Two-mode Rabi model with a Kerr term and a cross-Kerr term: which of two sectors lies lower

A doublet (σz = ±1, σ₊ = σ₋† = |↑⟩⟨↓|) couples to untruncated oscillators a and b. In units of a's quantum,
H = a†a + b†b + 2.5σz + 0.05a†²a² + 0.05a†a b†b + 0.25(ab + a†b†)(σ₊ + σ₋).
E₁ is the lowest energy among the states that H connects to |0,0,↓⟩ (no quanta in a, none in b), and E₂ the same for |0,1,↓⟩. Enclose E₂ − E₁.

Bounds are rounded outwards (lower ones down, upper ones up), and pivots are rounded down. Gaps come from the printed numbers.

First sector. abσ₊ annihilates |0,0,↓⟩, and a†b†σ₊ and a†b†σ₋ alternately generate |0,0,↓⟩, |1,1,↑⟩, |2,2,↓⟩, |3,3,↑⟩, |4,4,↓⟩, …. In this chain d(n) = ⟨n|H|n⟩ and β(n) = ⟨n−1|H|n⟩², counting sites from 0.
|2j,2j,↓⟩: d(2j) = 2j + 2j − 2.5 + 0.05(2j)(2j−1) + 0.05(2j)² = 0.4j² + 3.9j − 2.5, β(2j) = 0.0625(2j)².
|2j+1,2j+1,↑⟩: d(2j+1) = (2j+1) + (2j+1) + 2.5 + 0.05(2j+1)(2j) + 0.05(2j+1)² = 0.4j² + 4.3j + 4.55, β(2j+1) = 0.0625(2j+1)².
Thus d = −2.5, 4.55, 1.8, 9.25, 6.9, 14.75, 12.8, 21.05, … and β = 0, 0.0625, 0.25, 0.5625, 1, 1.5625, 2.25, 3.0625, ….

Second sector. abσ₊ annihilates |0,1,↓⟩, and a†b†σ₊ and a†b†σ₋ alternately generate |0,1,↓⟩, |1,2,↑⟩, |2,3,↓⟩, |3,4,↑⟩, |4,5,↓⟩, ….
|2j,2j+1,↓⟩: d(2j) = 2j + (2j+1) − 2.5 + 0.05(2j)(2j−1) + 0.05(2j)(2j+1) = 0.4j² + 4j − 1.5, β(2j) = 0.0625(2j+1)(2j).
|2j+1,2j+2,↑⟩: d(2j+1) = (2j+1) + (2j+2) + 2.5 + 0.05(2j+1)(2j) + 0.05(2j+1)(2j+2) = 0.4j² + 4.4j + 5.6, β(2j+1) = 0.0625(2j+2)(2j+1).
Thus d = −1.5, 5.6, 2.9, 10.4, 8.1, 16, 14.1, 22.4, … and β = 0, 0.125, 0.375, 0.75, 1.25, 1.875, 2.625, 3.5, ….

In the first sector, ψ = (20, −1) has Σψ² = 401 and Σdψ² = −1000 + 4.55 = −995.45, and the links subtract 2(20√0.0625) ≥ 10, so ⟨H⟩ ≤ (−995.45 − 10)/401 ≤ −2.507. For any weight q > 0, a link can lower the energy by at most qψ(n)² + (β/q)ψ(n−1)², by a completed square. So H ≥ diag R, with R(n) = d(n) − q(n) − β(n+1)/q(n+1) and q(0) = 0. In the second sector, q(2j) = 1.25(2j+1) and q(2j+1) = 2.5(2j+2) give, for n ≥ 1,
R(2j) = 0.4j² + 4j − 1.5 − 1.25(2j+1) − 0.025(2j+1) = 0.4j² + 1.45j − 2.775,
R(2j+1) = 0.4j² + 4.4j + 5.6 − 2.5(2j+2) − 0.05(2j+2) = 0.4j² − 0.7j + 0.5.
Beyond site 3, R(n) ≥ R(5) = 0.7 ≥ x = −1.519, so there the pivots of H − x, eliminated inwards by p(n) = d(n) − x − β(n+1)/p(n+1), are at least q(n). From q(4) = 6.25, rounding down:
p(3): 11.919 − 1.25/6.25 → 11.719
p(2): 4.419 − 0.75/11.719 → 4.355
p(1): 7.119 − 0.375/4.355 → 7.032
p(0): 0.019 − 0.125/7.032 → 0.001
All are positive, so E₂ ≥ −1.519 > −2.507 ≥ E₁.

Conversely, for E₂, ψ = (20, −1) has Σψ² = 401 and Σdψ² = −600 + 5.6 = −594.4, and the links subtract 2(20√0.125) ≥ 14.14, so ⟨H⟩ ≤ (−594.4 − 14.14)/401 ≤ −1.517. For E₁, q(2j) = 2(2j) and q(2j+1) = 2(2j+1) give
R(2j) = 0.4j² + 3.9j − 2.5 − 2(2j) − 0.03125(2j+1) = 0.4j² − 0.1625j − 2.53125,
R(2j+1) = 0.4j² + 4.3j + 4.55 − 2(2j+1) − 0.03125(2j+2) = 0.4j² + 0.2375j + 2.4875.
Beyond site 3, R(n) ≥ R(4) = −1.25625 ≥ x = −2.51, and from q(4) = 8:
p(3): 11.76 − 1/8 → 11.635
p(2): 4.31 − 0.5625/11.635 → 4.261
p(1): 7.06 − 0.25/4.261 → 7.001
p(0): 0.01 − 0.0625/7.001 → 0.001
Hence 0.988 ≤ E₂ − E₁ ≤ −1.517 + 2.51 = 0.993.

With more digits, and the two gaps' sum relative to the splitting of about 0.991:
last site kept | E₁ | E₂ | both gaps/splitting | decided | time
1 | [−2.508934, −2.508854] | [−1.51782, −1.51756] | 3.4e-4 | yes | 8 ms
2 | [−2.5089291, −2.5089274] | [−1.5177774, −1.5177736] | 5.5e-6 | yes | 8 ms
3 | [−2.5089282516, −2.5089282425] | [−1.517776781, −1.517776726] | 6.5e-8 | yes | 8 ms
So 0.991151461 ≤ E₂ − E₁ ≤ 0.991151526 from the last row, against 1 without the coupling. The last row's upper states have ⟨a†a⟩ ≈ 0.00131, ⟨b†b⟩ ≈ 0.00131 and ⟨σz⟩ ≈ −0.997, against ⟨a†a⟩ ≈ 0.00262, ⟨b†b⟩ ≈ 1.00 and ⟨σz⟩ ≈ −0.995 (uncertified).

With the couplings scaled by λ:
λ | E₂ − E₁
0.25 | [0.999, 1.000]
0.5 | [0.997, 0.998]
0.75 | [0.995, 0.996]
1 | [0.991, 0.992]
1.25 | [0.986, 0.987]
1.5 | [0.979, 0.980]
2 | [0.963, 0.964]